Which of P, Q, G, T1 and T2 are needed: 6 electrons in 7 orbitals of BeN⁻ at 1.24 Å

BeN⁻, with its nuclei 1.24 Å apart along z. We keep 6 electrons in 7 localized ROHF/cc-pVDZ orbitals of the triplet, and freeze the other 6. Filled in the mean field: 1 = σ(Be–N), 2 = πx(Be–N). Half filled: 3 = sp(Be), 4 = πy(Be–N). Empty: 5 = πy*(Be–N), 6 = πx*(Be–N), 7 = σ*(Be–N).

H = Σ h_pq E_pq + ½ Σ (pq|rs)(E_pq E_rs − δ_qr E_ps), where E_pq = a_p†a_q + b_p†b_q, and a and b annihilate up and down electrons. Our bounds are for this finite model, defined by these rounded integrals, with h_pq = h_qp, (pq|rs) = (qp|rs) = (rs|pq) and all others zero. Repulsion integrals under 6 were replaced by their mean field. All energies are in millihartree.
h11 = −3222, h22 = −2317, h33 = −1299, h44 = −2385, h55 = −1628, h66 = −1684, h77 = −1411, h13 = 143, h17 = 375, h26 = 457, h37 = −164, h45 = 410
(11|11) = 711, (11|22) = 556, (11|33) = 259, (11|44) = 578, (11|55) = 426, (11|66) = 445, (11|77) = 451, (22|22) = 501, (22|33) = 246, (22|44) = 471, (22|55) = 366, (22|66) = 408, (22|77) = 387, (33|33) = 353, (33|44) = 244, (33|55) = 298, (33|66) = 293, (33|77) = 267, (44|44) = 537, (44|55) = 401, (44|66) = 388, (44|77) = 395, (55|55) = 379, (55|66) = 352, (55|77) = 341, (66|66) = 390, (66|77) = 348, (77|77) = 349
(12|12) = 101, (13|13) = 8, (14|14) = 106, (15|15) = 28, (16|16) = 34, (17|17) = 70, (23|23) = 9, (24|24) = 24, (25|25) = 10, (26|26) = 107, (27|27) = 29, (34|34) = 7, (35|35) = 41, (36|36) = 38, (37|37) = 27, (45|45) = 98, (46|46) = 11, (47|47) = 28, (56|56) = 16, (57|57) = 30, (67|67) = 30
(11|13) = −53, (11|17) = −128, (11|26) = −147, (11|37) = 47, (11|45) = −137, (22|13) = −30, (22|17) = −80, (22|26) = −120, (22|37) = 35, (22|45) = −98, (33|26) = 32, (33|37) = −38, (33|45) = 31, (44|13) = −32, (44|17) = −89, (44|26) = −116, (44|37) = 38, (44|45) = −124, (55|13) = −15, (55|17) = −40, (55|26) = −40, (55|37) = 10, (55|45) = −37, (66|13) = −17, (66|17) = −48, (66|26) = −53, (66|37) = 13, (66|45) = −48, (77|13) = −22, (77|17) = −49, (77|26) = −52, (77|37) = 18, (77|45) = −48
(12|16) = −43, (12|36) = 21, (12|67) = 46, (13|17) = 19, (13|26) = 17, (13|45) = 16, (14|15) = −39, (14|35) = 21, (14|47) = −7, (14|57) = 46, (15|47) = 20, (15|57) = −11, (16|27) = 19, (16|67) = −15, (17|26) = 69, (17|37) = −12, (17|45) = 66, (23|27) = 10, (23|36) = 16, (23|67) = 6, (24|25) = −6, (24|46) = −9, (24|56) = 14, (25|46) = 10, (26|37) = −18, (26|45) = 83, (27|36) = 12, (34|35) = 15, (34|47) = 9, (35|47) = 12, (35|57) = 17, (36|67) = 16, (37|45) = −17

We want the energy E of the lowest triplet to within 10. In which order should the standard conditions be added, and which make others redundant? The variational 2-RDM (two-electron reduced density matrix) lower bound, or bootstrap, is a semidefinite program. Its unknowns are the one- and two-body moments (expectation values), and it minimizes ⟨H⟩ under conditions that the true state meets. The moments that it finds, the minimizer, need not be those of any state. They can be taken real, and averaged over spin rotations and the changes of orbitals' signs that leave H unchanged. For an open shell, averaging over rotations makes the program smaller but the bound weaker. They obey the sum rules ⟨N⟩ = 6, ⟨E_pq N⟩ = 6⟨E_pq⟩ and ⟨S²⟩ = 2. The usual conditions are ⟨O†O⟩ ≥ 0 for every O that removes two electrons (the P condition), adds two (Q) or moves one (G), and each splits into a singlet and a triplet block by the spin of O. We start with Q alone. We leave aside doublet T2, which is by far the largest block. At each step we try several further conditions, and keep the cheapest that meets the target, or else the cheapest that gains at least three quarters as much as the best.

For orbital 1, say, α1 = a1†a1, β1 = b1†b1, α1′ = 1 − α1, n1 = E11, m1 = 2 − n1, q1 = n1 − 1, S1 is its spin, and z1, s1 and d1 project on zero, single and double occupation. A configuration lists the number of electrons in each orbital. The upper bound comes from a truncated configuration-interaction (CI) trial state, here CI with a fixed number of electrons in each group of orbitals (2 in {1,7}, 2 in {2,6}, 1 in {3}, 1 in {4,5}), at −8370.988. Its main configurations, with their weights rounded down, are 2211000 95.6%, 2011020 1.5%, 2110110 1.2%, 2111010 0.82%, 1111011 0.38%, 1210101 0.18%. We build several such states with the help of full CI, which is affordable here, and pick one with a small error. Full CI also guides the search, by showing how much is left to gain. Numbers are computed in floating point unless they are called proved. Proved bounds are rounded outwards. Unproved energies and gains can be off by 1 in their last digit, as we round them so that they add up. Working uses the printed numbers, an expectation value given without working uses the unrounded moments, and a 0 may be a small number rounded.

Step 1. Q alone gives −10516.191, which leaves a gap of 2145.203. We show a few of the moments, rounded, in units of 10⁻³. We mostly pick ones that differ a lot from the trial state's, or that a test below depends on.
moment | meaning | trial state | minimizer
d7 | σ*(Be–N) doubly occupied | 1 | 4298
n7 | electrons in σ*(Be–N) | 8 | −2388
n6n7 | electrons in πx*(Be–N) times electrons in σ*(Be–N) | 4 | 5179
q3n7 | excess electrons in sp(Be) times electrons in σ*(Be–N) | 0 | −3210
S6·S7 | spin correlation of πx*(Be–N) and σ*(Be–N) | −2 | 3601
E61E72 | electrons from σ(Be–N) to πx*(Be–N) and from πx(Be–N) to σ*(Be–N) | 11 | 2923
E62E73 | electrons from πx(Be–N) to πx*(Be–N) and from sp(Be) to σ*(Be–N) | 0 | 6336
Against the trial state, the minimizer changes the terms of H that move no electrons by −945.36. Among the others, it saves most on moving two electrons from πx(Be–N) and sp(Be) to πx*(Be–N) and σ*(Be–N) (−380.15), then two electrons from σ(Be–N) and πx(Be–N) to πx*(Be–N) and σ*(Be–N) (−277.24), then an electron from πx(Be–N) to πx*(Be–N) (−161.18).

To find the numbered tests, we scan thousands of simple inequalities at the minimizer, and pick a few that it breaks, favouring short ones with a large estimated gain.

(1) This tests a diagonal element of G on σ*(Be–N), with u = α7.
⟨u†u⟩ = ⟨α7⟩ = −1194, which is impossible. The trial state gives 3.8.

(2) This tests a diagonal element of P on sp(Be) and σ*(Be–N), with u = a3a7.
⟨u†u⟩ = ⟨α3α7⟩ = −1502, which is impossible. The trial state gives 1.9.

Erdahl's T1 condition is ⟨O†O + OO†⟩ ≥ 0 for any sum O of products of three annihilators. The three-body terms cancel. T2 is like T1, but for products of a creator followed by two annihilators. Doublet or quartet limits O to that spin.
A condition's cost is its number of Lagrange multipliers: one for an equation or inequality, and r(r + 1)/2 for each spin block with r rows, which makes 3724 for P, Q and G. Its least eigenvalue is that of its matrix at the current minimizer, in the moments' units, with a row for each distinct product of operators. Its gain is the rise in the bound when we add it and solve again.
condition | cost | least eigenvalue | gain
singlet P | 406 | −2503 | 937.353
triplet P | 231 | −1581 | 1033.807
singlet G | 1225 | −7729 | 1958.057
triplet G | 1225 | −6750 | 1264.991
doublet T1 | 6328 | −2728 | 1622.774
quartet T1 | 630 | −1608 | 944.741
quartet T2 | 10878 | −6808 | 1683.115
We keep singlet G, and the gap falls to 187.146.

Step 2.
moment | meaning | trial state | minimizer
d7 | σ*(Be–N) doubly occupied | 1 | 962
n7 | electrons in σ*(Be–N) | 8 | −899
S5·S7 | spin correlation of πy*(Be–N) and σ*(Be–N) | −1 | −358
E73 | an electron from sp(Be) to σ*(Be–N) | 0 | 180
E71² | a pair from σ(Be–N) to σ*(Be–N) | −55 | −266

(3) The spin of πx*(Be–N) can couple to σ*(Be–N) only while that holds one electron, and S6·S7 is −¾ in a singlet and ¼ in a triplet. So S6·S7 ≥ −¾ s7.
⟨¾ s7 + S6·S7⟩ = ¾(−2824) + (−358) = −2476, which is impossible. The trial state gives 2.9.

(4) This tests the spins and occupations of πy*(Be–N) and σ*(Be–N) with the G operators u = a5†a7 and v = b5†b7.
⟨u†u⟩ = ⟨α5′α7⟩ = ⟨α7 − α5α7⟩ = −450 − (−239) = −211, which is already impossible
⟨v†v⟩ = ⟨β5′β7⟩ = ⟨β7 − β5β7⟩ = −450 − (−239) = −211, which is already impossible
⟨u†v⟩ = ⟨a5†b7†b5a7⟩ = 239
For O = u − v, ⟨O†O⟩ = −211 + (−211) − 2(239) = −900, which is impossible. The trial state gives 6.1.

condition | cost | least eigenvalue | gain
singlet P | 406 | −434 | 111.318
triplet P | 231 | −467 | 128.779
triplet G | 1225 | −1507 | 131.101
doublet T1 | 6328 | −452 | 156.317
quartet T1 | 630 | −376 | 131.489
quartet T2 | 10878 | −1721 | 142.686
We keep triplet P, and the gap falls to 58.367.

Step 3.
moment | meaning | trial state | minimizer
m2 | holes in πx(Be–N) | 57 | 529
s4 | πy(Be–N) singly occupied | 985 | 545
z1 | σ(Be–N) empty | 1 | 18
E53² | a pair from sp(Be) to πy*(Be–N) | 0 | −162
E54² | a pair from πy(Be–N) to πy*(Be–N) | 0 | −282

(5) X = α1′ + α2′ − β1′ takes integer values, so X(X − 1) ≥ 0.
⟨½X(X − 1)⟩ = ⟨β1′ − α1′β1′ + α1′α2′ − β1′α2′⟩ = 7 − 18 + 0 − 5 = −16, which is impossible. The trial state gives 1.9.

(6) This tests the amplitude for moving a pair from sp(Be) to πy*(Be–N) with the T2 operators u = b7†a3b3, v = b7†a5b5 and w = β7a7, writing (u,v) for ⟨u†v + vu†⟩.
(u,u) = ⟨α3β3β7′ + α3′β3′β7⟩ = ⟨β7 + α3β3 − α3β7 − β3β7⟩ = 9 + (−9) − 6 − 1 = −7, which is already impossible
(v,v) = ⟨α5β5β7′ + α5′β5′β7⟩ = ⟨β7 + α5β5 − α5β7 − β5β7⟩ = 9 + (−20) − 0 − 4 = −15, which is already impossible
(w,w) = ⟨α7β7 + α7′β7⟩ = ⟨β7⟩ = 9
(u,v) = ⟨a5†b5†b3a3⟩ = −81
(u,w) = ⟨−a7†b7†b3a3⟩ = 72
(v,w) = ⟨−a7†b7†b5a5⟩ = 1
For O = 2u + 2v − w, (O,O) = 4(−7) + 4(−15) + 9 + 8(−81) − 4(72) − 4(1) = −1019, which is impossible. The trial state gives 15.

condition | cost | least eigenvalue | gain
singlet P | 406 | −167 | 21.500
triplet G | 1225 | −26 | 11.983
doublet T1 | 6328 | −167 | 30.921
quartet T1 | 630 | −6.2 | 2.725
quartet T2 | 10878 | −30 | 14.635
The last addition has cut the gain of quartet T1 from 131.489 to 2.725. We keep doublet T1, and the gap falls to 27.446.

Step 4.
moment | meaning | trial state | minimizer
q4 | excess electrons in πy(Be–N) | −15 | 389
s4 | πy(Be–N) singly occupied | 985 | 579
z1 | σ(Be–N) empty | 1 | 10
E54² | a pair from πy(Be–N) to πy*(Be–N) | 0 | −148
E62E54 | electrons from πx(Be–N) to πx*(Be–N) and from πy(Be–N) to πy*(Be–N) | −148 | −193
Against the trial state, the minimizer changes the terms of H that move no electrons by +29.25. Among the others, it saves most on moving a pair from πy(Be–N) to πy*(Be–N) (−14.52), then two electrons from σ(Be–N) and πy(Be–N) to πy*(Be–N) and σ*(Be–N) (−7.93), then an electron from πy(Be–N) to πy*(Be–N) (−7.75).

(7) This tests the amplitude for moving two electrons from πx(Be–N) and πy(Be–N) to πy*(Be–N) and πx*(Be–N) with the P operators u = a5b6, v = b2a4 and w = a2b4.
⟨u†u⟩ = ⟨α5β6⟩ = 4
⟨v†v⟩ = ⟨β2α4⟩ = ⟨α4 − β2′α4⟩ = 695 − 223 = 472
⟨w†w⟩ = ⟨α2β4⟩ = ⟨β4 − α2′β4⟩ = 695 − 223 = 472
⟨u†v⟩ = ⟨−a5†b6†b2a4⟩ = 58
⟨u†w⟩ = ⟨a5†b6†b4a2⟩ = −20
⟨v†w⟩ = ⟨−a2†b4†b2a4⟩ = 4
For O = 17u − 2v + w, ⟨O†O⟩ = 289(4) + 4(472) + 472 − 68(58) + 34(−20) − 4(4) = −1124, which is impossible. The trial state gives 419.

(8) The spin of σ*(Be–N) can couple to σ(Be–N) only while that holds one electron. So S1·S7 ≥ −¾ s1.
⟨¾ s1 + S1·S7⟩ = ¾(0) + (−7) = −7, which is impossible. The trial state gives 1.2.

condition | cost | least eigenvalue | gain
singlet P | 406 | −10 | 2.929
triplet G | 1225 | −6.4 | 4.910
quartet T1 | 630 | −2.0 | 0.879
quartet T2 | 10878 | −7.6 | 1.463
We keep triplet G, and the gap falls to 22.536.

Step 5. The unit is now 10⁻⁴.
moment | meaning | trial state | minimizer
n6 | electrons in πx*(Be–N) | 565 | 504
q4 | excess electrons in πy(Be–N) | −146 | 3875
s4 | πy(Be–N) singly occupied | 9854 | 5813
m1n6 | holes in σ(Be–N) times electrons in πx*(Be–N) | 45 | 134
E54² | a pair from πy(Be–N) to πy*(Be–N) | 0 | −1411

(9) X = β1′ + α2′ + β2′ − α6 − β6 takes integer values, so X(X − 1) ≥ 0.
⟨½X(X − 1)⟩ = ⟨α6 + β6 + β1′α2′ + β1′β2′ − β1′α6 − β1′β6 + α2′β2′ − α2′α6 − β2′α6 − α2′β6 − β2′β6 + α6β6⟩ = 252 + 252 + 38 + 16 − 38 − 29 + 197 − 238 − 188 − 188 − 238 + 121 = −43, which is impossible. The trial state gives 0.

(10) This tests the amplitude for moving a pair from πy(Be–N) to πy*(Be–N) with the P operators u = a5b5, v = a3b3 and w = a4b4.
⟨u†u⟩ = ⟨α5β5⟩ = 100
⟨v†v⟩ = ⟨α3β3⟩ = 66
⟨w†w⟩ = ⟨α4β4⟩ = 4031
⟨u†v⟩ = ⟨a5†b5†b3a3⟩ = −23
⟨u†w⟩ = ⟨a5†b5†b4a4⟩ = −706
⟨v†w⟩ = ⟨a4†b4†b3a3⟩ = 4
For O = 6u + v + w, ⟨O†O⟩ = 36(100) + 66 + 4031 + 12(−23) + 12(−706) + 2(4) = −1043, which is impossible. The trial state gives 0.

condition | cost | least eigenvalue | gain
singlet P | 406 | −45 | 1.519
quartet T1 | 630 | −6.0 | 0.049
quartet T2 | 10878 | −19 | 0.544
We keep singlet P, and the gap falls to 21.017.

We stop here, at our limit of five steps.

The bound falls short of the target.

T2′ extends T2 by letting each of its two squares add its own single annihilators, on any of the same orbitals, to O.
We are left with singlet Q, triplet Q, singlet G, triplet P, doublet T1, triplet G and singlet P, which cost 10052 and leave 21.017. For comparison, P, Q and G leave 28.282, and all nine blocks leave 19.906. Adding all of T2′ to those, at a cost of 74781, would leave 7.709.

For the member of the multiplet with Sz = S, which S₊ annihilates, instead of the average over rotations, P, Q and G alone would cost 10675 and leave an energy gap of 13.286.

For the conditions that we kept, the Lagrange multipliers write H as a constant plus terms with nonnegative expectation values (a sum-of-squares certificate, too long to print). Rounding them and the trial state, checking in exact arithmetic and rounding the result outwards proves −8392.006 ≤ E ≤ −8370.988.
Evaluating the certificate in the trial state shows where the remaining gap is, rounded so as to add up: 0.811 in singlet Q, 6.039 in singlet G, 0.146 in triplet P, 9.513 in doublet T1, 2.652 in triplet G and 1.856 in singlet P. The other condition has under 0.001. Full CI gives −8377.185, so 6.197 of the gap is the trial state's own error.